Free energy of the spin-½ Heisenberg antiferromagnet on the Lieb lattice with two types of bond at T = 3

The infinite Lieb lattice has sites A, B and C in each cell (x,y). With a bare letter meaning cell 0, the bonds of type 1 are the translates of A–B and A–B(−1,0); those of type 2 are the translates of A–C and A–C(0,−1). Each site has Pauli matrices σ = (X, Y, Z), and H is the sum of σᵢ·σⱼ over bonds of type 1 and (1/2) σᵢ·σⱼ over bonds of type 2. Bound f = −T ln tr e^(−H/T) per site.

Bounds are rounded outwards (lower ones down, upper ones up). Gaps and their scale Δ come from the printed numbers, and Δ is rounded up.

Cover the lattice with copies of a tile of N sites. The product of their Gibbs states gives Nf ≤ −T ln tr e^(−H_tile/T) + ⟨cut bonds⟩ (Gibbs–Bogoliubov). For a lower bound, put bonds related by H's symmetries in one class, and divide each coupling in the tile by the share of its class that the tiles keep. H is then the mean of that tiling's symmetric images, and as f is concave in H, Nf is at least the scaled tile's free energy.

The tile 1 = A, 2 = B, 3 = C has these levels.
total spin 1/2: (−3 − 2√3)/2, (−3 + 2√3)/2
total spin 3/2: 3/2
The trace is 2e^(1.07735) + 2e^(−0.0774) + 4e^(−1/2) ≈ 10.151, and the cut bonds average zero, so f ≤ −2.3175. Scaling 1–2, 1–3 by 2 makes the trace 2e^(2.1547) + 2e^(−0.155) + 4e^(−1) ≈ 20.435, so f ≥ −3.0173.

The tile 1 = A(−1,0), 2 = B(−1,0), 3 = C(−1,0), 4 = A, 5 = B, 6 = C, repeated by (2,0) and (0,1), has these levels.
total spin 0: the characteristic polynomial has the factor E⁵ + 12E⁴ + 32E³ − 48E² − 156E + 48, and the levels are −6.686, −4.980, −2.571, 0.288, 1.949
total spin 1: −7.065, −4.487, −3.672, −1.484, −1.235, 0.046, 1.307, 1.808, 2.784
total spin 2: −2√3, 1 − √3, 2, 1 + √3, 2√3
total spin 3: 4
With them unrounded, the trace is 3e^(2.36) + e^(2.23) + e^(1.66) + 3e^(1.50) + 3e^(1.22) + … ≈ 120.96, so f ≤ −2.3977. Scaling 1–2, 2–4, 4–5 by 4/3 and 1–3, 4–6 by 2 makes the trace 3e^(3.47) + e^(3.11) + e^(2.54) + 3e^(2.10) + 3e^(1.65) + … ≈ 232.476, so f ≥ −2.7244.

These are the bounds from the tiles found to keep the most squared coupling, with times that leave out that search.
N | bonds kept | f ≥ | f ≤ | time
3 | 2 of 4 | −3.0173 | −2.3175 | 0.01 s
6 | 5 of 8 | −2.7244 | −2.3977 | 0.02 s
9 | 8 of 12 | −2.6769 | −2.4249 | 0.08 s
12 | 11 of 16 | −2.6569 | −2.4384 | 3 s

Now order the sites by y, then x, then letter. Give each a shield, a few earlier sites, and let h be its bonds to earlier sites. By strong subadditivity, f is at least the mean over sites of ⟨h⟩ − T[S(site and shield) − S(shield)]. Each term alone is at least −T ln λmax(R), where R is e^(−h/T) traced over the site.
A has the earlier neighbours B(−1,0), C(0,−1), and R has eigenvalues 2.121, 2.677 (×3). Its shield then grows by C(1,−1), C(2,−1), C(−1,0), C(3,−1).
B has the earlier neighbour A, and R = 2.434. Its shield then grows by C(1,−1), C(2,−1), C(3,−1), C(4,−1), C(−1,0).
C has the earlier neighbour A, and R = 2.094. Its shield then grows by C(−1,0), C(−2,0), B, C(1,−1), C(−3,0).
So −ln(2.677 × 2.434 × 2.094) gives f ≥ −2.62. The Markov entropy decomposition instead minimizes that mean over density matrices that agree wherever their images under H's symmetries overlap, with shields grown to k sites. Its gap to the best tiling's f ≤ −2.4384 is given relative to Δ = 0.476, the most that the best lower bound lets f lie below −T ln 2.
k | unknown averages | f ≥ | gap/Δ | time
1 | 3 | −2.5949 | 33% | 0.1 s
2 | 5 | −2.5636 | 26% | 0.1 s
3 | 20 | −2.5593 | 25% | 0.2 s
4 | 46 | −2.5553 | 25% | 0.3 s
5 | 194 | −2.5549 | 24% | 1 s
6 | 688 | −2.5549 | 24% | 11 s

These are some uncertified averages in the density matrices that attain those bounds, with a dash where none of them holds the sites.
average | k = 1 | k = 2 | k = 6
⟨XX⟩ on A, B | −0.408 | −0.410 | −0.401
⟨XX⟩ on A, C | −0.247 | −0.188 | −0.172
⟨ZZ⟩ on B(−1,0), C(0,−1) | 0.292 | 0.092 | 0.050
⟨ZZ⟩ on A, C(1,−1) | – | −0.161 | −0.017
⟨ZZ⟩ on C, C(−1,0) | – | 0.025 | 0.005

For comparison, the high-temperature series −T ln 2 − (5/4)T⁻¹ − (3/4)T⁻² + (39/32)T⁻³ is no bound. It is set beside the bounds on f here.
T | k = 5 ≥ | tiles ≤ | series
12 | −8.427 | −8.404 | −8.426
6 | −4.386 | −4.338 | −4.382
3 | −2.555 | −2.438 | −2.534
3/2 | −1.963 | −1.669 | −1.845
3/4 | −1.926 | −1.405 | −0.631